Diffusion coefficient of an exclusion process with neighbour-dependent hopping

Each site of an infinite chain is empty (0) or holds a particle (1). Strings of adjacent sites change at these rates:
0100 ⇌ 0010: 4 both ways
0101 ⇌ 0011: 10 both ways
1100 ⇌ 1010: 10 both ways
1101 ⇌ 1011: 1 both ways
In equilibrium the sites are independent, and 0, 1 have probabilities 1/3, 2/3. Particles are conserved, so there is no gap: if nothing else is conserved, hydrodynamics predicts that a wave of small wave number k relaxes at the rate Dk². Bound the Green–Kubo coefficient D.

Bounds are rounded outwards (lower ones down, upper ones up). Percentages come from the printed bounds, and the one after “at least” is rounded down.

The density is 2/3, and the particle number's variance per site is χ = 2/9. By the Varadhan–Spohn formula, Dχ is the infimum of ΣPc(d + δG)². The sum is over the forward moves, of probability P, rate c and particle displacement d, and δG is the change in any weighted count G of local patterns. G = 0 gives Dχ ≤ (2/81)(4) + (4/81)(10) + (4/81)(10) + (8/81) = 32/27, so D ≤ 16/3.

Upper bounds. Let N count a pattern, with * for any site. Scaling one count optimally removes b²/A, where b = ΣPc·d·δG and A = ΣPc·δG². For G = N(1*11) − N(11*1), the flux Pc splits by (d, δG) as (1, −1): 3200/6561, (1, 0): 136/243, (1, 1): 256/2187, (1, 2): 136/6561. The distinct gains from a pattern of up to 4 sites that contains no 0, alone or less its mirror image:
G | b | A | D ≤
N(1*11) | −40/243 | 328/729 | 5.063
N(1*11) − N(11*1) | −80/243 | 1504/2187 | 4.625

Lower bounds. Take other reversible rates a, of either sign, on the same moves, such that forward minus backward rates in a window equal h(window less its last site) − h(window less its first). Then ΣPa·δG = 0 for every G, and Cauchy–Schwarz gives Dχ ≥ (ΣPad)²/Σ(Pa²/c).
With each rule padded to 4 sites, take a = 7 for 0100→0010, 4 for 0101→0011, 4 for 1100→1010, 1 for 1101→1011. Then h = 7[*1*] − 3[*11] + 3[1*1] − 3[11*], where brackets test a pattern. So Dχ ≥ (2/3)²/(151/270), and D ≥ 540/151.
With each rule padded to 6 sites, take a = 5 for 001000→000100, 13 for 001001→000101, 13 for 101000→100100, 21 for 101001→100101, 9 for 001010→000110, 8 for 001011→000111, 17 for 101010→100110, 16 for 101011→100111, 9 for 011000→010100, 17 for 011001→010101, 8 for 111000→110100, 16 for 111001→110101, 4 for 011010→010110, 3 for 011011→010111, 3 for 111010→110110, 2 for 111011→110111. Then h = 5[**1**] + 8[**1*1] + 4[**11*] − 9[**111] − 8[*1**1] + 4[*1*1*] + 9[*1*11] + 4[*11**] − 9[*111*] − 8[1**1*] + 8[1*1**] + 9[11*1*] − 9[111**]. So Dχ ≥ (2)²/(10751/2430), and D ≥ 4.068.

Optimizing over all patterns, or all such rates, within a window:
sites | independent choices of a | D ≥ | D ≤ | seconds
2 | – | – | 5.334 | <0.01
3 | – | – | 5.334 | <0.01
4 | 2 | 3.578 | 4.625 | <0.01
5 | – | – | 4.619 | 0.01
6 | 4 | 4.069 | 4.590 | 0.05
7 | – | – | 4.587 | 0.2
8 | 10 | 4.516 | 4.585 | 0.8
10 | 32 | 4.562 | – | 2

So 4.562 ≤ D ≤ 4.585, a width of 0.50% of the upper bound. The uncorrelated estimate G = 0 is too high by at least 16%. With the same rates at other densities (a on 8 sites, G on 7):
density | bound from G = 0 | D ≥ | D ≤
2/11 | 5.686 | 5.293 | 5.324
2/5 | 6.400 | 5.403 | 5.506
6/7 | 3.266 | 3.026 | 3.038
18/19 | 1.906 | 1.866 | 1.868